Nine neutrons in the 0k17/2 shell with pairing and a hexadecapole force: bounds on the lowest I = 21/2 level

Nine neutrons occupy one j = 17/2 orbit, a finite basis of 18 states. In MeV,
H = −1.5 n₀ − 0.65 n₂ − 0.05 n₄ + 0.39 n₆ + 0.36 n₈ − 0.07 n₁₀ − 0.39 n₁₂ − 0.03 n₁₄ + 0.44 n₁₆,
where n_J counts the pairs of angular momentum J = 0, 2, …, 16. The pair energies are those of a hexadecapole–hexadecapole attraction, rounded, with a further 0.5 MeV of attraction for J = 0. Bound E, the lowest of the 88 levels with total spin I = 21/2.

Bounds are rounded outwards (lower ones down, upper ones up), and the certificate's collected terms down. Gaps and percentages come from the printed numbers.

⟨H⟩ depends only on the mean n_J ≥ 0, so minimizing it under any conditions that every state obeys bounds E from below. There are 9·8/2 = 36 pairs, so E ≥ 36·(−1.5) = −54. Written as a sum over pairs, I² fixes X = 6 n₂ + 20 n₄ + 42 n₆ + 72 n₈ + 110 n₁₀ + 156 n₁₂ + 210 n₁₄ + 272 n₁₆ at I(I + 1) + 9·7·j(j + 1) = 483/4 + 20349/4 = 5208. These sum rules give −17.544, at n₀ = 56/5 and n₁₄ = 124/5.

The square of the rank-k multipole operator (k = 2, …, 17) can't be negative. Recoupled into pairs, it is G_k = 9 + 2 Σ R_k(J) n_J ≥ 0, with R_k(J) = −18{17/2 17/2 J; 17/2 17/2 k} (a 6j symbol). With v particles unpaired (the seniority), the quasi-spin Casimir gives n₀ = (9 − v)(11 − v)/36. The levels divide into 3 with v = 3, 16 with v = 5, 41 with v = 7 and 28 with v = 9, so n₀ ≤ 4/3.

Of these 17 inequalities the minimum violates eight. Each step imposes the violated one that raises the bound most. Only the closest runners-up are named, and bounds come from the unrounded minima.
1. G₁₁ ≈ 9 − 2 n₀ + 0.9118 n₂ − 0.565 n₄ + 0.3878 n₆ − 0.3473 n₈ + 0.4639 n₁₀ − 0.6766 n₁₂ − 0.2446 n₁₄ − 0.0104 n₁₆ is −19.5 there. Imposing G₁₁ ≥ 0 gives E ≥ −12.048, at n₀ ≈ 4.59, n₂ ≈ 6.80 and n₁₄ ≈ 24.61. In its place, G₁₃ (which was −14) would give −15.393, n₀ ≤ 4/3 would give −15.867 and G₇ (which was −17) would give −16.761.
2. G₃ = 9 − (9044 n₀ + 7091 n₂ + 3241 n₄ − 994 n₆ − 3766 n₈ − 3595 n₁₀ − 329 n₁₂ + 3640 n₁₄ + 1904 n₁₆)/4522 is −30.7 there. Imposing G₃ ≥ 0 gives E ≥ −10.886, at n₂ ≈ 4.45, n₁₀ ≈ 4.12, n₁₂ ≈ 19.12 and n₁₄ ≈ 8.31. In its place, G₁₇ (which was −9.9) would give −11.653, n₀ ≤ 4/3 would give −11.885 and G₇ (which was −5.7) would give −11.903.
3. G₁₂ ≈ 9 + 2 n₀ − 1.0065 n₂ + 0.7724 n₄ − 0.6705 n₆ + 0.5802 n₈ − 0.3031 n₁₀ − 0.5584 n₁₂ − 0.0918 n₁₄ − 0.0025 n₁₆ is −8.2 there. Imposing G₁₂ ≥ 0 gives E ≥ −10.060, at n₀ ≈ 1.88, n₂ ≈ 2.30, n₁₀ ≈ 8.18, n₁₂ ≈ 12.40 and n₁₄ ≈ 11.23. In its place, G₂ (which was −11) would give −10.459.
4. Imposing n₀ ≤ 4/3 gives E ≥ −9.189, at n₀ = 4/3, n₂ ≈ 2.15, n₄ ≈ 1.05, n₁₀ ≈ 7.61, n₁₂ ≈ 12.48 and n₁₄ ≈ 11.39. In its place, G₁₃ (which was −2.0) would give −9.220.
5. G₂ = 9 + (6460 n₀ + 5749 n₂ + 4195 n₄ + 2050 n₆ − 290 n₈ − 2285 n₁₀ − 3251 n₁₂ − 2360 n₁₄ + 1360 n₁₆)/3230 is −9.4 there. Imposing G₂ ≥ 0 gives E ≥ −8.050, at n₀ = 4/3, n₂ ≈ 3.09, n₄ ≈ 2.03, n₁₀ ≈ 5.93, n₁₂ ≈ 14.13, n₁₄ ≈ 4.66 and n₁₆ ≈ 4.83. In its place, G₁₃ (which was −1.3) would give −8.959.
6. G₅ ≈ 9 − 2 n₀ − 0.983 n₂ + 0.4206 n₄ + 0.8345 n₆ + 0.0042 n₈ − 0.7209 n₁₀ − 0.0181 n₁₂ + 0.707 n₁₄ − 0.9303 n₁₆ is −1.6 there. Imposing G₅ ≥ 0 gives E ≥ −7.518, at n₀ = 4/3, n₂ ≈ 2.81, n₄ ≈ 1.95, n₆ ≈ 0.696, n₁₀ ≈ 5.58, n₁₂ ≈ 13.80, n₁₄ ≈ 5.16 and n₁₆ ≈ 4.68. In its place, G₁₃ (which was −0.15) would give −8.026.
Now all 17 hold. For a certificate, subtract the conditions with rounded multipliers, collect terms, and give all 36 pairs the lowest coefficient:
H ≥ H − 0.2368 G₁₁ − 0.4673 G₃ − 0.1236 G₁₂ − 0.05353 (4/3 − n₀) − 0.4296 G₂ − 0.3382 G₅ − 0.004565 (X − 5208)
≥ 9.34364 − 0.46827 n₀ − 0.46831 n₂ − 0.46827 n₄ − 0.46829 n₆ − 0.31017 n₈ − 0.46833 n₁₀ − 0.46840 n₁₂ − 0.46843 n₁₄ − 0.46841 n₁₆
≥ 9.34364 − 36·0.46843 ≥ −7.520. The unrounded certificate, which isn't printed, proves the stronger −7.518.
Leaving out one group at a time, the linear program falls to −10.886 without the even-rank G_k, to −10.270 without the odd-rank G_k and to −7.549 without seniority.

Trial states in this sector bound E from above. One of greatest G₂, with n_J ≈ 0.92, 1.40, 3.45, 3.78, 3.90, 3.89, 4.06, 5.50, 9.10, gives E ≤ 2.396. The best I = 21/2 vector in 1,128 determinants (60 ms), with n_J ≈ 0.56, 2.16, 2.19, 1.84, 3.02, 5.29, 8.28, 7.42, 5.24, gives E ≤ −2.068. The best vector's excess of 5.452 MeV over −7.520 comes from the certificate's terms (multiplier times value in the unrounded state), led by 0.3382·4.62 for G₅ (29%), 0.4673·2.47 for G₃ (21%), 0.4296·2.42 for G₂ (19%), 0.2368·3.25 for G₁₁ (14%) and 0.15826·3.02 for n₈ (9%).

For O of the form a†a†a† (T1) or a†a†a (T2), the three-body terms of O†O + OO† ≥ 0 cancel, which leaves 46 matrix conditions on the n_J, of size ≤ 9. Step 6 violates 34, above all T2 at rank 7/2. That one implies 32 n₀ − 11 n₂ + 24 n₄ + 17 n₆ + 85 n₈ + 10 n₁₀ − 36 n₁₂ + 35 n₁₄ − 30 n₁₆ ≥ 0, where step 6 has −330, and this cut alone gives −6.665. With all 46, a minimum (uncertified) has n_J ≈ 1.33, 2.36, 1.39, 1.51, 2.82, 5.18, 9.13, 7.00, 5.28.
conditions | E ≥ | gap | time
sum rules | −17.544 | 382% | <1 ms
linear program | −7.518 | 135% | 3 ms
+ T1 | −4.264 | 54% | 40 ms
+ T2 | −3.810 | 43% | 0.1 s
Gaps to the upper bound are shares of the 4.049 MeV of binding below 1.981, the mean energy of all states. So −3.810 ≤ E ≤ −2.068 MeV, with the lower bound from the T2 row, whose own certificate isn't printed.

Nearby spins have these numbers of levels, two lower bounds and upper bound.
I | levels | linear program | + T1, T2 | E ≤
13/2 | 69 | −7.846 | −4.038 | −1.724
15/2 | 76 | −7.778 | −3.992 | −2.548
17/2 | 82 | −7.722 | −3.961 | −2.809
19/2 | 82 | −7.614 | −3.880 | −1.673
21/2 | 88 | −7.518 | −3.810 | −2.068
23/2 | 86 | −7.413 | −3.731 | −1.795
25/2 | 87 | −7.299 | −3.646 | −1.653
27/2 | 85 | −7.176 | −3.552 | −1.878
The ground state lies at or below −2.809. Run on all 40 possible spins, listed or not, the linear program leaves I ≤ 63/2 for it, the least bound among the rest being −2.796 at I = 65/2. Adding T1 and T2 leaves I ≤ 37/2, the least bound among the rest being −2.770 at I = 39/2.